Rabi model with a Stark term and a Kerr term: bounds on ⟨a†a⟩

A doublet (σz = ±1, σ₊ = σ₋† = |↑⟩⟨↓|) couples to an untruncated oscillator a. In units of a's quantum,
H = a†a + 0.25σz − 0.25σz a†a + 0.1a†²a² + 0.4(a + a†)(σ₊ + σ₋).
Enclose ⟨a†a⟩ in the lowest of the states that H connects to |0,↑⟩ (no quanta).

Bounds are rounded outwards (lower ones down, upper ones up), and pivots are rounded down. Widths come from the printed numbers.

aσ₋ annihilates |0,↑⟩, and a†σ₋ and a†σ₊ alternately generate |0,↑⟩, |1,↓⟩, |2,↑⟩, |3,↓⟩, |4,↑⟩, …. In this chain d(n) = ⟨n|H|n⟩ and β(n) = ⟨n−1|H|n⟩², counting sites from 0.
|2j,↑⟩: d(2j) = 2j + 0.25 − 0.25(2j) + 0.1(2j)(2j−1) = 0.4j² + 1.3j + 0.25, β(2j) = 0.16(2j).
|2j+1,↓⟩: d(2j+1) = (2j+1) − 0.25 + 0.25(2j+1) + 0.1(2j+1)(2j) = 0.4j² + 2.7j + 1, β(2j+1) = 0.16(2j+1).
Thus d = 0.25, 1, 1.95, 4.1, 4.45, 8, 7.75, 12.7, … and β = 0, 0.16, 0.32, 0.48, 0.64, 0.8, 0.96, 1.12, ….

The lowest state is a trial state for H + εa†a, whose lowest level therefore obeys E(ε) ≤ E(0) + ε⟨a†a⟩. So E(0) is needed from above, and E(±ε) from below. The state ψ = (100, −51, 16, −3) has Σψ² = 12866 and Σdψ² = 2500 + 2601 + 499.2 + 36.9 = 5637.1, and the links subtract 2(5100√0.16 + 816√0.32 + 48√0.48) ≥ 5069.7, so ⟨H⟩ ≤ (5637.1 − 5069.7)/12866 ≤ 0.0442. Its own value of a†a, (2601 + 512 + 27)/12866 ≈ 0.244, is no bound.

For ε = 0.05, d(2j) = 0.4j² + 1.4j + 0.25 and d(2j+1) = 0.4j² + 2.8j + 1.05. For any weight q > 0, a link can lower the energy by at most qψ(n)² + (β/q)ψ(n−1)², by a completed square. So H ≥ diag R, with R(n) = d(n) − q(n) − β(n+1)/q(n+1) and q(0) = 0. The weights q(2j) = 0.8(2j) and q(2j+1) = 0.8(2j+1) give
R(2j) = 0.4j² + 1.4j + 0.25 − 0.8(2j) − 0.2 = 0.4j² − 0.2j + 0.05,
R(2j+1) = 0.4j² + 2.8j + 1.05 − 0.8(2j+1) − 0.2 = 0.4j² + 1.2j + 0.05.
Beyond site 3, R(n) ≥ R(4) = 1.25 ≥ x = 0.0556, so there the pivots of H − x, eliminated inwards by p(n) = d(n) − x − β(n+1)/p(n+1), are at least q(n). From q(4) = 3.2, rounding down:
p(3): 4.1944 − 0.64/3.2 → 3.9944
p(2): 1.9944 − 0.48/3.9944 → 1.8742
p(1): 0.9944 − 0.32/1.8742 → 0.8236
p(0): 0.1944 − 0.16/0.8236 → 0.0001
All are positive, so E(0.05) ≥ 0.0556.

For ε = −0.05, d(2j) = 0.4j² + 1.2j + 0.25 and d(2j+1) = 0.4j² + 2.6j + 0.95. The same q gives R(2j) = 0.4j² − 0.4j + 0.05 and R(2j+1) = 0.4j² + j − 0.05. Beyond site 3, R(n) ≥ R(4) = 0.85 ≥ x = 0.0306, and from q(4) = 3.2:
p(3): 3.9194 − 0.64/3.2 → 3.7194
p(2): 1.8194 − 0.48/3.7194 → 1.6903
p(1): 0.9194 − 0.32/1.6903 → 0.73
p(0): 0.2194 − 0.16/0.73 → 0.0002
So E(−0.05) ≥ 0.0306.

Hence ⟨a†a⟩ ≥ (0.0556 − 0.0442)/0.05 = 0.228 and ⟨a†a⟩ ≤ (0.0442 − 0.0306)/0.05 = 0.272. With more digits in the energies, and ⟨a†a⟩ ≈ 0.249 as the scale:
last site kept | ε | lower | upper | width/⟨a†a⟩
1 | ±0.1 | −0.18 | 1.27 | 5.8
1 | ±0.01 | −3.50 | 3.94 | 30
1 | ±0.001 | −37.0 | 37.4 | 299
3 | ±0.1 | 0.222 | 0.280 | 0.23
3 | ±0.01 | 0.233 | 0.265 | 0.13
3 | ±0.001 | 0.12 | 0.38 | 1.0
6 | ±0.1 | 0.223 | 0.279 | 0.22
6 | ±0.01 | 0.2458 | 0.2514 | 0.022
6 | ±0.001 | 0.24827 | 0.24883 | 0.0022

The curvature −E″(0) ≈ 0.55 adds about 0.55|ε| to the width at small ε, while errors in the energies are divided by |ε|. From the row with last site 6 and ε = ±0.001, 0.24827 ≤ ⟨a†a⟩ ≤ 0.24883.